Uncertainty principles compared for a three-term power-law potential in three dimensions

(a) A particle in three dimensions has H = −∇² + V with V = r³/2 − 4/r + 4/r² (ħ²/2m = 1). E₀ is its lowest energy with angular momentum ℓ = 1. Find which inequalities for the kinetic energy T bound E₀, and how well.
(b) As in (a), with V = r³/2 − 16/r + 4/r².

Bounds are rounded outwards (lower ones down, upper ones up). Gaps and percentages come from the rounded numbers as printed.

(a) Writing ψ = rYf(r), with Y a spherical harmonic, makes f a radial function in 5 dimensions, with ∇²f = f″ + 4f′/r and weight r⁴.

The radial field r^q has divergence (q + 4)r^(q − 1), so Cauchy–Schwarz gives 4T⟨r^(2q)⟩ ≥ (q + 4)²⟨r^(q − 1)⟩². The power means ⟨r^k⟩^(1/k) grow with k.

Hardy, q = −1. T ≥ (9/4)⟨1/r²⟩, so H ≥ U = r³/2 − 4/r + 25/(4r²), and
  r²(U − 5/3) = r⁵/2 − 5r²/3 − 4r + 25/4 = r(r − 4/3)²(r²/2 + 4r/3 + 8/3) + (83/27)(r − 118/83)² + 329/8964 ≥ 0
gives E₀ ≥ 5/3 > 1.666.

Coulomb, q = 0. With s = 1/⟨1/r⟩, T ≥ 4/s², while ⟨r³⟩ ≥ s³, ⟨1/r⟩ = 1/s and ⟨1/r²⟩ ≥ 1/s². So ⟨H⟩ ≥ F = s³/2 − 4/s + 8/s², and
  s²(F − 51/20) = s⁵/2 − 51s²/20 − 4s + 8 = s(s − 29/20)²(s²/2 + 29s/20 + 2523/800) + (14189/4000)(s − 3/2)² + 3517s/320000 + 299/16000 ≥ 0
gives E₀ ≥ 51/20 = 2.55.

Heisenberg, q = 1. With s = √⟨r²⟩, T ≥ 25/(4s²). But ⟨1/r⟩ ≥ 1/s points the wrong way for −4/r, so the minimum of s³/2 − 4/s + 41/(4s²), about 3.546, is not shown to be a bound.

Sharing T. A share α holds off the attraction, as αT − 4⟨1/r⟩ ≥ −1/α by q = 0, and the rest uses q = 1, with s = √⟨r²⟩ and T ≥ 25/(4s²). The best share is near 0.61. For α = 1/2 the rest is at least F = s³/2 + 57/(8s²), and
  s²(F − 24/5) = s⁵/2 − 24s²/5 + 57/8 = s(s − 8/5)²(s²/2 + 8s/5 + 96/25) + (424/125)(s − 384/265)² + 3441/1325000 ≥ 0
gives E₀ ≥ −2 + 24/5 = 14/5 = 2.8.

Upper bound. The mean energy of any trial state is at least E₀. The state f = r e^(−a²r²/2) has ⟨rⁿ⁺²⟩/⟨rⁿ⟩ = (n + 7)/(2a²) and ⟨r⟩ = 16/(5√π·a), and kinetic energy 19a²/10. So ⟨H⟩ = 19a²/10 + 32/(5√π·a³) − 64a/(15√π) + 8a²/5, which has a minimum near a = 1.17, and a = 6/5 gives E₀ ≤ 342/125 + 100/(27√π) − 128/(25√π) + 288/125 < 4.241.

So 2.800 ≤ E₀ ≤ 4.241, a gap of 37% of the height above the bottom of the well (3.92). Numerically (uncertified) E₀ ≈ 4.2239. On the same scale the lower bounds 1.666, 2.550 and 2.800 miss it by 65%, 43% and 36%, and the upper by 0.44%.

(b) Hardy, q = −1. T ≥ (9/4)⟨1/r²⟩, so H ≥ U = r³/2 − 16/r + 25/(4r²), and
  r²(U + 161/16) = r⁵/2 + 161r²/16 − 16r + 25/4 = (r − 3/4)²(r³/2 + 3r²/4 + 27r/32 + 5525/512) + (59/512)(r − 5/4)² ≥ 0
gives E₀ ≥ −161/16 > −10.063.

Coulomb, q = 0. With s = 1/⟨1/r⟩, T ≥ 4/s², while ⟨r³⟩ ≥ s³, ⟨1/r⟩ = 1/s and ⟨1/r²⟩ ≥ 1/s². So ⟨H⟩ ≥ F = s³/2 − 16/s + 8/s², and
  s²(F + 61/8) = s⁵/2 + 61s²/8 − 16s + 8 = (s − 1)²(s³/2 + s² + 3s/2 + 7/2) + (49/8)(s − 6/7)² ≥ 0
gives E₀ ≥ −61/8 = −7.625.

Heisenberg, q = 1. With s = √⟨r²⟩, T ≥ 25/(4s²). But ⟨1/r⟩ ≥ 1/s points the wrong way for −16/r, so the minimum of s³/2 − 16/s + 41/(4s²), about −5.412, is not shown to be a bound. Numerically it lies above E₀.

Sharing T. A share α holds off the attraction, as αT − 16⟨1/r⟩ ≥ −16/α by q = 0, and the rest uses q = 1, with s = √⟨r²⟩ and T ≥ 25/(4s²). The best share is near 1. For α = 19/20 the rest is at least F = s³/2 + 69/(16s²), and
  s²(F − 71/20) = s⁵/2 − 71s²/20 + 69/16 = (s − 7/5)²(s³/2 + 7s²/5 + 147s/50 + 469/500) + (s − 196/125)² + 3849/250000 ≥ 0
gives E₀ ≥ −320/19 + 71/20 = −5051/380 > −13.293.

Upper bound. The state f = r e^(−ar) has ⟨rⁿ⁺¹⟩/⟨rⁿ⟩ = (n + 7)/(2a), and kinetic energy 7a²/15. So ⟨H⟩ = 7a²/15 + 63/(2a³) − 16a/3 + 8a²/15, which has a minimum near a = 3.15, and a = 3 gives E₀ ≤ 21/5 + 7/6 − 16 + 24/5 = −35/6 < −5.833.

A more flexible state does better. Take f = (1 + 4r)φ with φ = r e^(−4r), so that f′/φ = −16r + 4 + 1/r. Averaging over the normalized φ², ⟨rⁿ⁺¹⟩/⟨rⁿ⟩ = (n + 7)/8, so ⟨1/r²⟩ = 32/15, ⟨1/r⟩ = 4/3, ⟨r⟩ = 7/8, ⟨r²⟩ = 7/8, ⟨r³⟩ = 63/64, ⟨r⁴⟩ = 315/256 and ⟨r⁵⟩ = 3465/2048. Then
  norm = ⟨16r² + 8r + 1⟩ = 14 + 7 + 1 = 22
  kinetic = ⟨256r² − 128r − 16 + 8/r + 1/r²⟩ = 224 − 112 − 16 + 32/3 + 32/15 = 544/5
  potential = ⟨8r⁵ + 4r⁴ + r³/2 − 256r − 64 + 16/r + 4/r²⟩ = 3465/256 + 315/64 + 63/128 − 224 − 64 + 64/3 + 128/15 = −918467/3840
and E₀ ≤ (544/5 − 918467/3840)/22 < −5.926.

So −7.625 ≤ E₀ ≤ −5.926, a gap of 17% of the height above the bottom of the well (9.98). Numerically (uncertified) E₀ ≈ −5.9578. On the same scale the lower bounds −10.063, −7.625 and −13.293 miss it by 41%, 17% and 73%, and the upper bounds −5.833 and −5.926 by 1.3% and 0.32%.